Energy bounds for the spin-½ Heisenberg chain with random bonds

An infinite chain has spins Sₙ of length ½ (ħ = 1). A bond of type A adds 0.75 Sₙ·Sₙ₊₁ to H, and one of type B adds Sₙ·Sₙ₊₁. Each bond is independently A with probability 1/2. Bound the ground-state energy per site, e.

Bounds are rounded outwards (lower ones down, upper ones up). Gaps and percentages come from the printed numbers.

Share each term equally among the windows of three spins that hold it. H is the sum of the windows' operators, so e is at least the mean of their lowest levels.

bonds | frequency | operator | lowest level
AA | 1/4 | 0.375 S₁·S₂ + 0.375 S₂·S₃ | −0.375
AB | 1/4 | 0.375 S₁·S₂ + 0.5 S₂·S₃ | −(7 + 2√13)/32 ≈ −0.4441
BA | 1/4 | 0.5 S₁·S₂ + 0.375 S₂·S₃ | −(7 + 2√13)/32 ≈ −0.4441
BB | 1/4 | 0.5 S₁·S₂ + 0.5 S₂·S₃ | −0.5

So e ≥ −0.4408.

From above, cut the chain into blocks in symmetrized ground states, so that cut bonds average to zero. For example, open blocks have ground energies −0.563 for A, −0.750 for B, −1.212 for AAA, −1.385 for AAB, −1.286 for ABA, −1.448 for ABB, −1.563 for BAB and −1.616 for BBB. Cuts chosen from left to right, each after seeing the bonds of the longest allowed block and the next bond, give e ≤ −0.328 for blocks of up to 2 spins, −0.355 for 4, −0.368 for 6, −0.374 for 8 and −0.378 for 10.

In the optimized lower bounds below, each window may pass to the next any operator on their common spins, which can beat the shares printed above. A gap is the distance to −0.378, as a fraction of |e| ≈ 0.378.

spins | words | equal shares | gap | optimized | gap | time
3 | 4 | −0.4408 | 17% | −0.4408 | 17% | 0.1 s
4 | 8 | −0.473 | 25% | −0.440 | 16% | 0.3 s
5 | 16 | −0.425 | 12% | −0.412 | 9.0% | 1 s
6 | 32 | −0.439 | 16% | −0.412 | 9.0% | 5 s
7 | 64 | −0.417 | 10% | −0.403 | 6.6% | 20 s

Hence −0.403 ≤ e ≤ −0.378. The lower bound comes from the optimized windows of seven spins in this table, by a separate certificate that is not printed. As an uncertified estimate, a matrix-product state on a typical sample of 1500 bonds has −0.391 per site, which suggests that roughly 52% of this gap is the upper bound's.